SU(2) electrons at fillings 2/5, 3/5 and 11/10 of the n = 1 Landau level, near a weaker dielectric

Electrons with two degenerate flavours on the infinite plane are confined to the n = 1 Landau level, with ν particles per flux quantum. Lengths are in magnetic lengths ℓ, and energies in e²/ℓ. A half-space with 0.25 times the host's permittivity begins at distance 0.4, which gives each unit charge an image 0.6. The pair potential is v(r) = 1/r + 0.6/√(r² + 0.64), with transform v̂(k) = 2π(1 + 0.6 exp(−0.8k))/k. The level's form factor is F = 1 − (1/2)x, with x = k². We bound ε, the least interaction energy per particle less the uniform mean field, over all flavour states, in this projected model.

Bounds are rounded outwards: lower ones and their terms down, and upper ones (the trial states' energies) up. Gaps and percentages come from the printed numbers.

The guiding centres Rⱼ have a structure factor s = ⟨|Σⱼ exp(ik·Rⱼ)|²⟩/N ≥ 0, averaged over angles and without the mean density's peak. Write x = k² and [f] = ∫s f exp(−x/2) dx. A particle has on average aₘ = 2ν − 2(−1)ᵐ + [Lₘ] ≥ 0 partners of relative angular momentum m, with Laguerre's Lₘ(x). Swapping a pair's flavours gives −(−1)ᵐ, so the SU(2) generators' structure factor, also nonnegative, has moments [Lₘ]′ = 3 − (3/2)aₘ for even m and −3 + (1/2)aₘ for odd m. Pairs of holes can't be negative in number either, so aₘ ≥ 12 − 12/ν for odd m and 4 − 4/ν for even m. With U = (1 − (1/2)x)² v̂/(4π), ε = ε₀ + [U]/2, where ε₀ = −½∫U exp(−x/2) dx = −0.62882, rounded down. Since s ≥ 0, any W ≤ U has [W] ≤ [U], and any Y ≥ 0 has [Y] ≥ 0. A certificate is a W whose moment the constraints bound from below. Interval arithmetic proves each inequality for all x > 0.

ν = 2/5.
W = 0.1055L₀ + 0.103L₂ + 0.015L₃ = 0.2235 − 0.251x + 0.148x²/2 − 0.015x³/6 ≤ U
Y = 0.001L₀ ≥ 0

x | 0.5 | 1 | 2.2 | 4 | 9.1 | 15
U | 0.5333 | 0.1587 | 0.0040 | 0.2803 | 2.201 | 5.602
W | 0.1162 | 0.0440 | 0.0028 | 0.2435 | 2.183 | 4.671
Y | 0.0010 | 0.0010 | 0.0010 | 0.0010 | 0.0010 | 0.0010

So [W] − [Y]′ = 0.384 − 0.447ν + 0.107a₀ + 0.103a₂ + 0.015a₃, and ε ≥ −0.6289 + 0.1026 = −0.5263.

ν = 3/5.
W = 0.1L₀ + 0.097L₂ + 0.011L₃ = 0.208 − 0.227x + 0.13x²/2 − 0.011x³/6 ≤ U

x | 0.5 | 1 | 2.1 | 4 | 7 | 11.3 | 15
U | 0.5333 | 0.1587 | 0.0010 | 0.2803 | 1.266 | 3.347 | 5.602
W | 0.1105 | 0.0442 | 0.0010 | 0.2227 | 1.175 | 3.297 | 5.241

So [W] = 0.372 − 0.416ν + 0.1a₀ + 0.097a₂ + 0.011a₃, and ε ≥ −0.6289 + 0.0612 = −0.5677.

ν = 11/10.
W = 0.0671L₀ + 0.0675L₂ + 0.0005L₅ = 0.1351 − 0.1375x + 0.0725x²/2 − 0.005x³/6 + 0.0025x⁴/24 − 0.0005x⁵/120 ≤ U

x | 0.5 | 1 | 1.4 | 2 | 4 | 7.5 | 10 | 16.7
U | 0.5333 | 0.1587 | 0.0469 | 0 | 0.2803 | 1.473 | 2.651 | 6.761
W | 0.0753 | 0.0331 | 0.0117 | −0.00003 | 0.1342 | 1.022 | 2.177 | 6.757

So [W] ≥ 0.02047 + 0.0671(a₀ − 4/11) + 0.0675(a₂ − 4/11) + 0.0005(a₅ − 12/11), and ε ≥ −0.62882 + 0.01023 = −0.61859.

Upper bounds come from Hartree–Fock states with full flavours and one partly filled. Uniform occupation f of a flavour gives its particles fε₀.

State | ν = 2/5 | ν = 3/5 | ν = 11/10
uniform occupation | −0.251 | −0.377 | −0.5773
stripes | −0.457 (period 5.1) | −0.514 (period 5.1) | −0.5978 (period 6.9)
triangular Wigner crystal | −0.463 | −0.518 (of holes) | −0.6028
triangular crystal of 2-particle bubbles | −0.471 | −0.523 (of holes) | −0.5890
triangular crystal of 3-particle bubbles | −0.446 | −0.507 (of holes) | –

Optimized lower bounds follow, first from the pair constraints up to a given m, and last with one group of them left out.

Constraints | ν = 2/5 | ν = 3/5 | ν = 11/10 | Time
s ≥ 0 alone | −0.629 | −0.629 | −0.6289 | –
m ≤ 1 | −0.629 | −0.629 | −0.6289 | 0.07 s
m ≤ 3 | −0.524 | −0.567 | −0.6217 | 0.08 s
m ≤ 5 | −0.523 | −0.567 | −0.6186 | 0.1 s
m ≤ 7 | −0.523 | −0.567 | −0.6186 | 0.1 s
m ≤ 11 | −0.523 | −0.567 | −0.6186 | 0.2 s
m ≤ 15 | −0.523 | −0.567 | −0.6186 | 0.2 s
m ≤ 19 | −0.523 | −0.567 | −0.6186 | 0.2 s
m ≤ 19 without aₘ ≥ 0 | −0.629 | −0.629 | −0.6186 | –
m ≤ 19 without the flavour channel | −0.523 | −0.567 | −0.6186 | –
m ≤ 19 without hole pairs | – | – | −0.6289 | –

With gaps relative to the best trial energy:
At ν = 2/5, −0.523 ≤ ε ≤ −0.471 (11%); at maximal polarization, the pair constraints of the one partly filled flavour give no better bound.
At ν = 3/5, −0.567 ≤ ε ≤ −0.523 (8.4%); at maximal polarization, the pair constraints of the one partly filled flavour give ε ≥ −0.558.
At ν = 11/10, −0.61859 ≤ ε ≤ −0.6028 (2.6%); at maximal polarization, the pair constraints of the one partly filled flavour give ε ≥ −0.6037.

The first amplitudes at the relaxations' optima are uncertified, and 0 means under 0.0005.

m | 0 | 1 | 2 | 3 | 4 | 5 | 6 | 7
pseudopotential Vₘ | 0.883 | 0.639 | 0.651 | 0.487 | 0.414 | 0.367 | 0.333 | 0.308
ν = 2/5: aₘ with pair constraints | 0 | 0.60 | 0 | 0 | 0 | 5.14 | 1.40 | 0
in the best trial state | 0 | 1.14 | 0 | 0.86 | 0 | 1.67 | 0 | 2.07
ν = 3/5: aₘ with pair constraints | 0 | 1.98 | 0 | 0 | 1.86 | 4.28 | 0 | 0
in the best trial state | 0 | 2.09 | 0 | 1.91 | 0 | 2.45 | 0 | 2.71
ν = 11/10: aₘ with pair constraints | 0.36 | 3.99 | 0.36 | 2.93 | 2.95 | 1.09 | 1.43 | 5.72